Lowest level of a polyomino of 17 squares with free and attractive walls

· · A · · ·
· B C D · ·
· E F G H I
· J K L M ·
N O P Q · ·

In the union of these 17 unit squares, a particle has the energy ∫|∇ψ|² + ∮αψ², so that ∂ψ/∂n + αψ = 0 on the boundary. Here α = −1 along the right of Q, the right of M and the top of HI; and α = 0 (free, or Neumann) on every other wall. Bound the lowest eigenvalue λ, in the continuum. How does λ respond to a change of one wall?

Bounds are rounded outwards (lower ones down, upper ones up). Gaps come from the printed bounds.

A constant ψ gives λ ≤ (−1×4)/17 = −4/17. Along a straight run of squares, the energy per unit probability is at least the lowest level of an interval with the same length and end coefficients.

direction | runs | length | α at the ends | level ≥
along x | A | 1 | 0, 0 | 0
along x | BCD | 3 | 0, 0 | 0
along x | EFGHI | 5 | 0, 0 | 0
along x | JKLM, NOPQ | 4 | −1, 0 | −1.002
along y | ACFKP | 5 | 0, 0 | 0
along y | BEJO, DGLQ | 4 | 0, 0 | 0
along y | HM | 2 | −1, 0 | −1.067
along y | I | 1 | −1, 0 | −1.440
along y | N | 1 | 0, 0 | 0

No square's two runs are cheaper than M's, so slicing gives λ ≥ −2.069.

From above, try a piecewise bilinear ψ with these corner values:

 ·  ·  0  0  ·  ·  ·
 ·  0  0  1  1  ·  ·
 ·  0  0  1  4 12 15
 ·  0  0  1  3  7  8
 0  0  0  1  3  8  ·
 0  0  0  1  3  ·  ·

Summed over A to Q, ∫|∇ψ|² = (4 + 0 + 6 + 36 + 0 + 6 + 40 + 286 + 244 + 0 + 6 + 24 + 124 + 0 + 0 + 6 + 24)/6 = 403/3 and ∫ψ² = (4 + 0 + 12 + 126 + 0 + 12 + 202 + 1660 + 4090 + 0 + 12 + 156 + 1054 + 0 + 0 + 12 + 156)/36 = 1874/9. The integral of ψ² is 953/3 where α = −1. So λ ≤ −825/937 ≤ −0.8804.

Hersch's method gives each shared edge its own number p, and adds p∫ψ² over that edge to the energy on one side and −p∫ψ² on the other, which changes nothing in total. Each square then separates into intervals with these Robin coefficients at their ends (α at walls), and λ is at least the lowest square's level. The table gives each interval's two coefficients and its ground state, with rounded constants and coordinates measured within the square, and adds up the exact levels, each rounded down.

square | x ends: ground state | y ends: ground state | level ≥
A | (0, 0): 1 | (−0.8, 0): cosh(1.03(1−y)) | −1.066
B | (0, −0.67): cosh(0.922x) | (−0.21, 0): cosh(0.475(1−y)) | −0.850 − 0.226 = −1.076
C | (0.67, −1.13): cosh(1.19x + 0.64) | (−0.22, 0.8): cos(0.581y + 0.36) | −1.417 + 0.337 = −1.080
D | (1.13, 0): cos(0.899(1−x)) | (−1.2, 0): cosh(1.37(1−y)) | 0.807 − 1.869 = −1.062
E | (0, −0.88): cosh(1.10x) | (−0.06, 0.21): cos(0.362y + 0.16) | −1.209 + 0.130 = −1.079
F | (0.88, −1.04): cosh(1.06x + 1.2) | (−0.13, 0.22): cos(0.244y + 0.49) | −1.132 + 0.059 = −1.073
G | (1.04, −1.51): cosh(1.54x + 0.82) | (0.38, 1.2): cos(1.14y − 0.32) | −2.363 + 1.289 = −1.074
H | (1.51, −0.41): sin(0.591x + 0.37) | (0.04, −1): cosh(1.19y + 0.034) | 0.349 − 1.416 = −1.067
I | (0.41, 0): cos(0.600(1−x)) | (0, −1): cosh(1.20y) | 0.359 − 1.440 = −1.081
J | (0, −0.91): cosh(1.12x) | (0.14, 0.06): cos(0.442y − 0.31) | −1.265 + 0.195 = −1.070
K | (0.91, −1.12): cosh(1.15x + 1.1) | (0.12, 0.13): cos(0.495y − 0.24) | −1.315 + 0.244 = −1.071
L | (1.12, −0.88): sinh(0.832x + 0.96) | (0.06, −0.38): cosh(0.619y + 0.097) | −0.693 − 0.383 = −1.076
M | (0.88, −1): cosh(1.02x + 1.3) | (0, −0.04): cosh(0.201y) | −1.039 − 0.041 = −1.080
N | (0, −0.8): cosh(1.03x) | (0, 0): 1 | −1.066
O | (0.8, −0.93): cosh(0.955x + 1.2) | (0, −0.14): cosh(0.383y) | −0.912 − 0.147 = −1.059
P | (0.93, −0.97): cosh(0.977x + 1.9) | (0, −0.12): cosh(0.353y) | −0.955 − 0.125 = −1.080
Q | (0.97, −1): cosh(1.00x + 2.0) | (0, −0.06): cosh(0.247y) | −1.010 − 0.062 = −1.072

Hence λ ≥ −1.081, set by I. Subdividing tightens this. Each row below uses the optimal p on its grid for the lower bound, and Rayleigh–Ritz with piecewise biquadratic functions for the upper one. Graded parts grow as 1:3:5:… from both ends.

parts per side | numbers p | functions | lower | upper | gap/(−upper) | time
1 | 23 | 91 | −1.076 | −1.045 | 3.0% | 9 ms
2 equal | 114 | 317 | −1.065 | −1.051 | 1.3% | 20 ms
4 graded | 500 | 1177 | −1.0574 | −1.0536 | 0.36% | 50 ms
8 graded | 2088 | 4529 | −1.05507 | −1.05407 | 0.095% | 0.2 s
16 graded | 8528 | 17761 | −1.05441 | −1.05415 | 0.025% | 1.1 s

With a single wall changed, the same two methods give these enclosures of λ, for seven of the 16 walls.

wall | α | lower | upper
right of Q | −1 → 0 | −1.040 | −1.039
top of HI | −1 → 0 | −0.4660 | −0.4651
right of M | −1 → 0 | −0.9199 | −0.9191
bottom of NOPQ | 0 → ∞ | −1.042 | −1.040
left of N | 0 → ∞ | −1.055 | −1.054
top of A | 0 → ∞ | −1.055 | −1.053
top of D | 0 → ∞ | −1.049 | −1.047